Error bounds on the valence s population of Ga in CaGa

CaGa has a bond of 3.14 Å, with z pointing from Ca to Ga. Ĥ is the Coulomb Hamiltonian of 5 electrons (46 more are frozen) in 8 orbitals: 11σ² 12σ² 6π¹ of Hartree–Fock (ROHF) in cc-pVTZ, and the 5 virtual combinations closest to the ANO-RCC-MB space. Its rounded integrals define a finite-basis problem, not the continuum one. Energies are in mEh, with totals counted from E(ROHF) = −2600.014 Eh. The spin-averaged Fock levels are 11σ −434 (84% on Ga), 12σ −194 (72% on Ca), 6π −72/21, 13σ 19 (54% on Ca), 7π 72/93 and 14σ 167 (58% on Ca). Percentages are uncertified weights of orbitals on atoms and, below, of vectors in excitations i → a of the ROHF determinant (only the largest are listed).

ψ is the lowest of 252 ²B₁ states (in C₂v), and A is the valence s population of Ga, the number of electrons in that atomic orbital. Operators are projected on these states. Atomic orbitals are the valence ANO-RCC-MB functions, projected on the active orbitals and Löwdin-orthogonalized. Enclose ⟨A⟩ in ψ from the means E, a and standard deviations σ, Δ of Ĥ, A in trial states φ: configuration interaction truncated by excitation rank. A sharp floor under the second level may be used. Bounds are rounded outwards. Widths are taken from the printed bounds; other table entries, intermediate steps and diagnostics use unrounded values.

As an exception, ratios quoted in the text come from the printed numbers. Bounds on sin θ are rounded up, and the worst-case cos θ down.

The one-electron matrix of A has the rounded eigenvalues 0 (×7), 1. Filling the unrounded ones from either end with 3 up spins and 2 down spins gives A₋ = 0 ≤ A ≤ A₊ = 2. Shell by shell, ROHF gives 2×0.8394 (11σ) + 2×0.0544 (12σ) ≈ 1.788. The determinant's Δ² = 2×0.270² (11σ → 14σ) + 2×0.128² (11σ → 13σ) + 2×0.0687² (12σ → 14σ) + 2×0.0325² (12σ → 13σ) ≈ 0.436², and its σ² = 137² is 15% 12σ² → 13σ², 12% 11σ² → 6π 7π and 9.5% 11σ² → 7π². The second ²B₁ level (66% 12σ → 13σ), rounded down, is β = 10. A verified Cholesky factorization of Ĥ − β plus a rank-one term proves that only ψ lies below it (this step needs the whole matrix, and is not timed below).

Write ψ = φ cos θ + χ sin θ, with χ ⊥ φ. Any admixture of levels above β adds to the spread of φ's energy, so (Temple, Eckart) tan θ ≤ σ/(β − E), which for CISD is 45.64/(10 + 46.2): at worst, sin θ = 0.631 and cos θ = 0.7757. If B ⪰ 0 has mean b in φ, Cauchy–Schwarz gives ⟨B⟩ ≥ ⟨ψ|B|φ⟩²/b ≥ (b cos θ − Δ sin θ)²/b for a positive bracket (Weinhold). Here a = 1.717 and Δ = 0.5250. For B = A the bracket is 1.717×0.7757 − 0.5250×0.631 = 1.001, so ⟨A⟩ ≥ 1.001²/1.717 ≈ 0.58. For B = 2 − A the bracket is 0.283×0.7757 − 0.5250×0.631 = −0.112, which adds nothing to A₊.

The same steps for each trial state, with the milliseconds taken to find it, give:
φ | dimension | ms | E | σ | a | Δ | sin θ ≤ | lower | upper
ROHF | 1 | <0.1 | 0.0 | 137 | 1.788 | 0.436 | 0.998 | A₋ | A₊
CIS | 10 | 0.2 | −2.2 | 135 | 1.788 | 0.435 | 0.996 | A₋ | A₊
CISD | 60 | 0.4 | −46.2 | 45.6 | 1.717 | 0.525 | 0.631 | 0.58 | A₊
CISDT | 154 | 1 | −47.4 | 38.9 | 1.717 | 0.527 | 0.562 | 0.73 | A₊
CISDTQ | 233 | 2 | −49.2 | 4.21 | 1.710 | 0.536 | 0.0710 | 1.62 | 1.79

The width at CISDTQ is 2.2 times 0.0774, the distance from ROHF's 1.7876 to the uncertified true 1.7102.

Diagonalization (uncertified) gives E₀ = −49.25 and ⟨A⟩ = 1.7102, and locates the slack. For some of the trial states, the table compares the bound on sin θ that an exact E₀ would allow with the true value, and then shows what the error χ is made of and how much it changes ⟨A⟩:
φ | E − E₀ | Eckart's √((E − E₀)/(β − E₀)) | true sin θ | χ | unsigned cosine of χ and (A − a)φ | linear term, sin 2θ ⟨χ, Aφ⟩ | ⟨A⟩ − a
CISD | 3.0 | 0.23 | 0.080 | 42% triples | 0.019 | −0.0016 | −0.0071
CISDT | 1.9 | 0.18 | 0.053 | 87% quadruples | 0.050 | −0.0027 | −0.0068
CISDTQ | 0.020 | 0.019 | 0.0052 | 90% 5-fold excitations | 0.0018 | 9.9×10⁻⁶ | −3.1×10⁻⁵

At CISDT, the bound on sin θ is 11 times the truth: it allows for an error only 59.2 above E₀, while the root-mean-square excitation is 740. For CISDT, (A − a)φ is 61% singles and χ mainly quadruples, and taking the two as parallel overstates the linear term 20-fold.

With CISDTQ's sin θ ≤ 0.0710, other observables are bounded too:
observable | range | ROHF | a | Δ | lower | upper
dipole moment μ_z, Σqz over all charges q, about the centre of nuclear charge (in D) | [−38.6, 60] | −1.7 | −1.3 | 9.99 | −2.9 | 0.5
spin population of Ga, n↑ − n↓ on that atom for the largest S_z | [−2, 3] | 0.88 | 0.88 | 0.593 | 0.78 | 0.98

Varying Ca–Ga, with new orbitals, CISDTQ gives:
Ca–Ga | β − E | σ | sin θ ≤ | range | a | Δ | lower | upper
2.70 Å | 61 | 4.13 | 0.0681 | [0, 2] | 1.62 | 0.579 | 1.53 | 1.70
3.14 Å | 59 | 4.21 | 0.0710 | [0, 2] | 1.71 | 0.536 | 1.62 | 1.79
3.70 Å | 57 | 3.02 | 0.0529 | [0, 2] | 1.82 | 0.468 | 1.76 | 1.87
4.20 Å | 59 | 1.66 | 0.0284 | [0, 2] | 1.875 | 0.419 | 1.850 | 1.899
5.00 Å | 65 | 0.572 | 0.00881 | [0, 2] | 1.915 | 0.380 | 1.908 | 1.922